Quantum Max Cut on a graph with 6 vertices and 9 edges, with weights

On 6 qubits, hᵢⱼ = (1 − SWAPᵢⱼ)/2 projects on a singlet. Bound the top eigenvalue λ of Σ w hᵢⱼ over the 9 edges:
w = 3 on 1–4, 4–6
w = 2 on 1–2, 2–3, 3–4, 3–5, 5–6
w = 1 on 2–4, 4–5

Bounds are rounded outwards (lower ones down, upper ones up). Percentages come from the printed bounds, and the share of λ that the matching achieves is rounded down.

Any state's score bounds λ from below. A maximum cut, {1,3,6} | {2,4,5}, misses 2–4, 4–5, and scores 16/2 as a product state. Singlets on the matching 1–2, 3–5, 4–6 leave 1/4 on the other edges, and score 7 + 11/4 = 9.75.

From above, a star of d edges has Σh ≤ (d+1)/2, so the positive parts of 2⟨h⟩ − 1 form a fractional matching. Its dual, yᵢ + yⱼ ≥ w with y = 3 on {4} and 2 on {2,5} (0 elsewhere), gives λ ≤ (18 + 7)/2 = 12.5.

Squares of Hermitian operators are nonnegative, and expand by h² = h and {hᵢⱼ, hᵢₖ} = (hᵢⱼ + hᵢₖ − hⱼₖ)/2. Images are under (1 6)(2 5).
  (9 − 5(h₂₃ + h₃₅) − 3h₃₄)² = 81 − 45(h₂₃ + h₃₅) − 30h₃₄ − 7.5(h₂₄ + h₄₅) − 12.5h₂₅, weight 8
  (2 − (h₁₄ + h₃₄ + h₄₆))² = 4 − 2(h₁₄ + h₃₄ + h₄₆) − 0.5(h₁₃ + h₁₆ + h₃₆), weight 20
  (7 − 4(h₁₄ + h₄₆) − 2h₃₄)² = 49 − 28(h₁₄ + h₄₆) − 16h₃₄ − 4(h₁₃ + h₃₆) − 8h₁₆, weight 5
  (3 − 2(h₁₂ + h₁₄ + h₂₄))² = 9 − 6(h₁₂ + h₁₄ + h₂₄), weight 60, 2 images
The weighted sum is ≥ 0, with constant 8×81 + 20×4 + 5×49 + 2×60×9 = 2053. Dropping non-edges, each coefficient of −h should reach 180w:
  1–2, 5–6: 60×6 = 360
  1–4, 4–6: 20×2 + 5×28 + 60×6 = 540
  2–3, 3–5: 8×45 = 360
  2–4, 4–5: 8×7.5 + 60×6 = 420
  3–4: 8×30 + 20×2 + 5×16 = 360
So λ ≤ 2053/180 < 11.4056.

Diagonalization certifies 11.13554 ≤ λ ≤ 11.13555. Measured from the lower end, the stars are 12% off and these squares 2.4%. At level k of a hierarchy, a semidefinite program finds the best sum of squares of degree-k polynomials in Paulis or swaps:
  Pauli level 1 (9 moments): λ ≤ 15.0001, 35% off
  swap level 1 (34 moments): λ ≤ 11.1410, 0.049% off
  Pauli level 2 (34 moments): λ ≤ 11.13556, <0.001% off
  swap level 2 (43 moments, 0.1 s): λ ≤ 11.13555, <0.001% off

Total spin 3 scores 0. For each lower total spin S, the top eigenvalue, and its bound from swap level 1 with ⟨hS²⟩ = S(S+1)⟨h⟩ imposed:
  S = 2, irrep [5,1], dimension 6 − 1 = 5: x/2 ≈ 6.448, where x³ − 26x² + 209x − 516 = 0; bound 6.449
  S = 1, irrep [4,2], dimension 15 − 6 = 9: 9.609; bound 9.651
  S = 0, irrep [3,3], dimension 20 − 15 = 5: x/2 ≈ 11.136, where x³ − 44x² + 596x − 2496 = 0; bound 11.136
Only S = 0 has a bound reaching λ.

By the printed squares alone, the matching achieves 9.75/11.4056 ≥ 85.4% of λ.